Extinction rate of a population with splitting, pair annihilation and pair reproduction

Each site of an infinite chain is empty (0) or holds a particle (1). Strings of adjacent sites change as follows:
1 → 0 at rate 1
010 → 101 at rate 0.75
11 → 00 at rate 1
110 → 111 and 011 → 111 at rate 1.5 each
Bound the gap α above the empty state: the supremum of the rates at which the mean particle number decays exponentially from every finite start.

Bounds are rounded outwards (lower ones down, upper ones up). Percentages come from the printed bounds.

Let [w] count the occurrences of a pattern w, with * for any site, and let a prime denote the expected rate of change. Empty sites can be eliminated, as in [10] = [1] − [11]. Then
[1]′ = −0.25[1] − 0.5[11] − 2.25[111]
[11]′ = 1.5[1*1] − 6.5[111] + 0.75[1*11] + 0.75[11*1] − 1.5[1111]
[1*1]′ = 0.75[1] + 1.5[11] − 3.5[1*1] − 2.75[111] + 1.5[1**1] − [1*11] − [11*1] − 1.5[1111] + 0.75[1**11] − 0.75[1*111] + 0.75[11**1] − 0.75[111*1]
[111]′ = 3[11] − 8[111] + 2.25[1*11] + 2.25[11*1] − 6.5[1111] + 1.5[11*11] − 1.5[11111]

Lower bounds. These equations need not close. It is enough to find a combination F, at least a multiple of the particle number, with F′ ≤ −γF in every finite configuration; then α ≥ γ.
- F = [1] has F′ = −0.25[1] − 0.5[11] − 2.25[111]. On the configurations 1, 11, 101, 111, 1001, 1011, 1101, 1111, −F′/F is 0.25, 0.50, 0.25, 1.33, 0.25, 0.42, 0.42, 1.75. In general −F′ − 0.25F = 0.5[11] + 2.25[111] ≥ 0, so α ≥ 0.25.
- F = 100[1] − 65[11] − 32[1*1] + 34[111] = 37[1] + 29[01] + 32[001] + 2[010] has F′ = −49[1] + 4[11] + 14.5[1*1] + 13.5[111] − 48[1**1] + 59.75[1*11] + 59.75[11*1] − 75.5[1111] − 24[1**11] + 24[1*111] − 24[11**1] + 51[11*11] + 24[111*1] − 51[11111]. On the configurations 1, 11, 101, 111, 1001, 1011, 1101, 1111, −F′/F is 0.49, 0.70, 0.50, 0.65, 0.73, 0.58, 0.58, 0.63. In general −F′ − 0.49F = 0.7[11] + 14.75[0011] + 1.18[0101] + 1.83[0110] + 48[1001] + 10.57[1100] + 2.17[1111] + 3[01011] + 24[10011] + 24[11001] ≥ 0, so α ≥ 0.49.

Upper bounds. Ending the process once its particles span more than 3 sites only speeds the decay. The shapes 1, 11, 101, 111 then have the generator G = [[−1.75,0,0.75,0], [2,−6,0,3], [2,0,−3.5,0], [2,2,1,−8]]. The vector f = (30, 24, 25, 19) has −Gf = (33.75, 27, 27.5, 19) ≤ 1.13f, so α ≤ 1.13. Widths 2, 4, 6, 9, 12 with f optimized give 1.75, 0.873, 0.661, 0.573, 0.5525 (the last in 4 s).

An F with F′ ≥ −γF likewise gives α ≤ γ. Linear programs over the patterns up to each length, verified in integers, give:
length | α ≥ | α ≤ | seconds
1 | 0.250 | 3.00 | 0.2
2 | 0.250 | 1.47 | 0.2
3 | 0.493 | 0.964 | 0.2
4 | 0.529 | 0.709 | 0.2
5 | 0.5432 | 0.617 | 0.4
6 | 0.5456 | 0.586 | 0.7
8 | 0.5465 | 0.560 | 12

So 0.5465 ≤ α ≤ 0.5525, a width of 1.1% of the upper bound. Counts of single sites reach 45% of the upper bound.